A wire network of four cells at flux 1/8 per square

1 2 ·
3 3 4
3 3 3

Equal digits mark the unit squares of one cell, and thin wires follow the cells' outlines. With f = 1/8 flux quanta per square, bound the lowest eigenvalue λ of (−i d/ds − a)², where a is the vector potential along a wire and junctions are Kirchhoff. In a superconductor, λ sets the Little–Parks shift of Tc.

Bounds are rounded outwards (lower ones down, upper ones up). Percentages come from the printed bounds.

From the picture's lower left corner, the junctions are at A(1, 3), B(0, 2), C(1, 2), D(2, 2), E(3, 1). A ring of length P whose flux is δ from an integer costs at least (2πδ/P)². Share out each wire's kinetic energy among rings:

cells enclosed | wires | P | flux | level | share | share×level ≥
1 | AB AC BC | 4 | 1/8 | π²/256 | 1/3 | 0.0128
2 | AC AD CD | 4 | 1/8 | π²/256 | 1/3 | 0.0128
3 | BC BE CD DE′ | 10 | 5/8 | 9π²/1600 | 1/3 | 0.0185
4 | DE DE′ | 4 | 1/8 | π²/256 | 1/2 | 0.0192
1, 2 | AB AD BC CD | 6 | 1/4 | π²/144 | 1/6 | 0.0114
3, 4 | BC BE CD DE | 10 | 3/4 | π²/400 | 1/6 | 0.0041
1, 2, 3 | AB AD BE DE′ | 12 | 7/8 | π²/2304 | 1/6 | 0.0007

No wire's shares may exceed 1 in all, and each wire collects share×level from every ring through it. The phase θ is for later.

wire | cells beside it | ℓ | θ = 2πf∫x dy | share used | cost per probability
AB | 1 | 2 | 0 | 2/3 | 0.0128 + 0.0114 + 0.0007 = 0.0249
AC | 1, 2 | 1 | −π/4 | 2/3 | 0.0128 + 0.0128 = 0.0256
AD | 2 | 2 | −π/2 | 2/3 | 0.0128 + 0.0114 + 0.0007 = 0.0249
BC | 1, 3 | 1 | 0 | 1 | 0.0128 + 0.0185 + 0.0114 + 0.0041 = 0.0468
BE | 3 | 6 | 3π/4 | 2/3 | 0.0185 + 0.0041 + 0.0007 = 0.0233
CD | 2, 3 | 1 | 0 | 1 | 0.0128 + 0.0185 + 0.0114 + 0.0041 = 0.0468
DE | 4 | 2 | −3π/4 | 2/3 | 0.0192 + 0.0041 = 0.0233
DE′ | 3, 4 | 2 | −π/2 | 1 | 0.0185 + 0.0192 + 0.0007 = 0.0384

The cheapest wire bounds the whole, so λ ≥ 0.0233, set by BE and DE. From above, London's trial state has constant modulus. If its phase winds (0, 0, 1, 0) times around the cells, its loop currents 2πj obey Kirchhoff's equations, with lengths as resistances and winding − flux as the source:

4j₁ − j₂ − j₃ = −1/8
−j₁ + 4j₂ − j₃ = −1/8
−j₁ − j₂ + 10j₃ − 2j₄ = 1 − 5/8
−2j₃ + 4j₄ = −1/8

Thus j = (−13, −13, 11, −7)/400, and Σj×(right side) = 33/1600. Times 4π², over the total length 17, this gives λ ≤ 0.04790. The windings (0, 0, 0, 0) give the next-lowest value, 0.1989.

Solving on each wire gives an exact count. The levels below k² number Σ⌊kℓ/π⌋ plus the negative pivots of the Hermitian matrix with diagonal Σ cot kℓ and off-diagonals −Σexp(iθ)/sin kℓ.

Here every kℓ is below π, so only the pivots count.

k | pivots, A to E | count
0.2164 | 8.88, 6.35, 6.24, 4.93, 0.00099 | 0
0.2165 | 8.87, 6.35, 6.24, 4.92, −0.0023 | 1

The count gives 0.046828 ≤ λ ≤ 0.046873. The rings reach 50% of that upper bound, and London's exceeds it by 2.2%.

The three methods at this and other fields:

flux f | rings' bound, best shares | λ | London's bound | windings
1/20 | 0.0185 | 0.0306 to 0.0307 | 0.0319 | (0, 0, 0, 0)
1/10 | 0.0321 | 0.0601 to 0.0602 | 0.0623 | (0, 0, 1, 0)
1/8 | 0.0248 | 0.046828 to 0.046873 | 0.0479 | (0, 0, 1, 0)
1/5 | 0.0438 | 0.0849 to 0.0850 | 0.101 | (0, 0, 1, 0)
3/10 | 0.0818 | 0.126 to 0.127 | 0.198 | (0, 0, 2, 0)
2/5 | 0.0580 | 0.139 to 0.140 | 0.346 | (0, 1, 2, 0)
1/2 | 0.0925 | 0.144 to 0.145 | 0.395 | (0, 1, 2, 1)